A sum of squares for a Heisenberg magnet on a graph of six sites and eight bonds

Site i has spin sᵢ and spin vector Sᵢ (ħ = 1). Enclose the lowest eigenvalue E₀ of
  (a) H = 2S₁·S₂ + 2S₁·S₃ + 2S₁·S₄ + 2S₂·S₃ + 2S₂·S₄ + 2S₃·S₄ + S₄·S₅ + S₅·S₆, with all spins 1/2
  (b) H = S₁·S₂ + S₁·S₃ + S₁·S₄ + S₂·S₃ + S₂·S₄ + S₃·S₄ + S₄·S₅ + S₅·S₆, with all spins 1/2

Bounds are rounded outwards (lower ones down, upper ones up). Percentages come from the rounded numbers as printed.

(a) The aim is to write the energy as a constant plus squares A†A, whose means cannot be negative. Write [i j] for 4Sᵢ·Sⱼ. For spins ½, [i j]² = 3 − 2[i j] and [i j][j k] + [j k][i j] = 2[i k]. H is unchanged by the site permutations (1 2 3) and (1 2). Average the ground state over the group that these generate, and write ≃ between operators that then have equal means. Let K = 4H ≃ 6[1 2] + 6[1 4] + [4 5] + [5 6], and take
  A₁ = 9 + 2[1 4] + 2[2 4] + 2[3 4] + [4 5] + [5 6]
    A₁² = 123 + 28[1 4] + 28[2 4] + 28[3 4] + 16[4 5] + 16[5 6] + 8[1 2] + 8[1 3] + 4[1 5] + 4[1 4][5 6] + 8[2 3] + 4[2 5] + 4[2 4][5 6] + 4[3 5] + 4[3 4][5 6] + 2[4 6] ≃ 123 + 84[1 4] + 16[4 5] + 16[5 6] + 24[1 2] + 12[1 5] + 12[1 4][5 6] + 2[4 6]
  A₂ = 3 + [1 2] + [1 3] + [2 3]
    A₂² = 18 + 6[1 2] + 6[1 3] + 6[2 3] ≃ 18 + 18[1 2]
  A₃ = [1 4] + [2 4] + [3 4] − [5 6]
    A₃² = 12 − 2[1 4] + 2[1 2] + 2[1 3] − 2[1 4][5 6] − 2[2 4] + 2[2 3] − 2[2 4][5 6] − 2[3 4] − 2[3 4][5 6] − 2[5 6] ≃ 12 − 6[1 4] + 6[1 2] − 6[1 4][5 6] − 2[5 6]
  A₄ = 3[1 5] + 3[2 5] + 3[3 5] + 2[4 5]
    A₄² = 93 − 18[1 5] + 18[1 2] + 18[1 3] + 12[1 4] − 18[2 5] + 18[2 3] + 12[2 4] − 18[3 5] + 12[3 4] − 8[4 5] ≃ 93 − 54[1 5] + 54[1 2] + 36[1 4] − 8[4 5]
Let W = 9A₁² + 16A₂² + 18A₃² + 2A₄², and compare it with the energy term by term:
operator | coefficient in W | in 120K
[1 2] | 9·24 + 16·18 + 18·6 + 2·54 = 720 | 720
[1 4] | 9·84 + 18·(−6) + 2·36 = 720 | 720
[4 5] | 9·16 + 2·(−8) = 128 | 120
[5 6] | 9·16 + 18·(−2) = 108 | 120
[1 5] | 9·12 + 2·(−54) = 0 | 0
[1 4][5 6] | 9·12 + 18·(−6) = 0 | 0
[4 6] | 9·2 = 18 | 0
1 | 9·123 + 16·18 + 18·12 + 2·93 = 1797 | 0
So 120K ≃ W − 1797 − 8[4 5] + 12[5 6] − 18[4 6]. As ⟨W⟩ ≥ 0 and each bracket is −3 or 1, 4E₀ ≥ (−1797 − 8 − 36 − 18)/120 = −1859/120 ≥ −15.4917.

For an upper bound, take 4a − b, where a = (1,2)(3,4)(5,6), b = (1,2)(3,6)(4,5) are products of singlets (↑↓ − ↓↑)/√2. Between two of them, Sᵢ·Sⱼ is −3/4 or 3/4 times the overlap if their bonds link i to j in an odd or even number of steps, and otherwise 0. So
  ⟨a|H|a⟩ = (3/4)(−2 − 2 − 1) = −15/4
  ⟨a|b⟩ = −1/2, ⟨a|H|b⟩ = (−3/8)(−2 − 2 − 1 − 1) = 9/4
  ⟨b|H|b⟩ = (3/4)(−2 − 1) = −9/4
and ⟨H⟩ = [16·(−15/4) − 8·(9/4) − 9/4]/[16 − 8·(−1/2) + 1] = −107/28 ≤ −3.8214.

Hence −3.8730 ≤ E₀ ≤ −3.8214, a gap of 1.4% of the trial energy's depth below the spectrum's mean (at 0). Numerically (uncertified) E₀ ≈ −3.8229, so the lower bound has 97% of the slack.

(b) Average as before. Let K = 4H ≃ 3[1 2] + 3[1 4] + [4 5] + [5 6], and take
  A₁ = 3 + [4 5] + [4 6] + [5 6]
    A₁² = 18 + 6[4 5] + 6[4 6] + 6[5 6]
  A₂ = [1 6] + [2 6] + [3 6] + 2[4 6]
    A₂² = 21 − 2[1 6] + 2[1 2] + 2[1 3] + 4[1 4] − 2[2 6] + 2[2 3] + 4[2 4] − 2[3 6] + 4[3 4] − 8[4 6] ≃ 21 − 6[1 6] + 6[1 2] + 12[1 4] − 8[4 6]
  A₃ = 3 + 3[1 5] + 3[2 5] + 3[3 5] + 2[4 5] + [5 6]
    A₃² = 105 + 4[4 5] + 4[5 6] + 18[1 2] + 18[1 3] + 12[1 4] + 6[1 6] + 18[2 3] + 12[2 4] + 6[2 6] + 12[3 4] + 6[3 6] + 4[4 6] ≃ 105 + 4[4 5] + 4[5 6] + 54[1 2] + 36[1 4] + 18[1 6] + 4[4 6]
Let W = 10A₁² + 9A₂² + 3A₃²:
operator | in W | in 72K
[1 2] | 9·6 + 3·54 = 216 | 216
[1 4] | 9·12 + 3·36 = 216 | 216
[4 5] | 10·6 + 3·4 = 72 | 72
[5 6] | 10·6 + 3·4 = 72 | 72
[4 6] | 10·6 + 9·(−8) + 3·4 = 0 | 0
[1 6] | 9·(−6) + 3·18 = 0 | 0
1 | 10·18 + 9·21 + 3·105 = 684 | 0
So 72K ≃ W − 684. As ⟨W⟩ ≥ 0, 4E₀ ≥ −19/2 = −9.5.

For an upper bound, take 3a − b, where a = (1,2)(3,4)(5,6), b = (1,2)(3,6)(4,5). So
  ⟨a|H|a⟩ = (3/4)(−1 − 1 − 1) = −9/4
  ⟨a|b⟩ = −1/2, ⟨a|H|b⟩ = (−3/8)(−1 − 1 − 1 − 1) = 3/2
  ⟨b|H|b⟩ = (3/4)(−1 − 1) = −3/2
and ⟨H⟩ = [9·(−9/4) − 6·(3/2) − 3/2]/[9 − 6·(−1/2) + 1] = −123/52 ≤ −2.3653.

Hence −2.375 ≤ E₀ ≤ −2.3653, a gap of 0.41% of the trial energy's depth below the spectrum's mean (at 0). Numerically E₀ ≈ −2.36603, so the lower bound has 92% of the slack.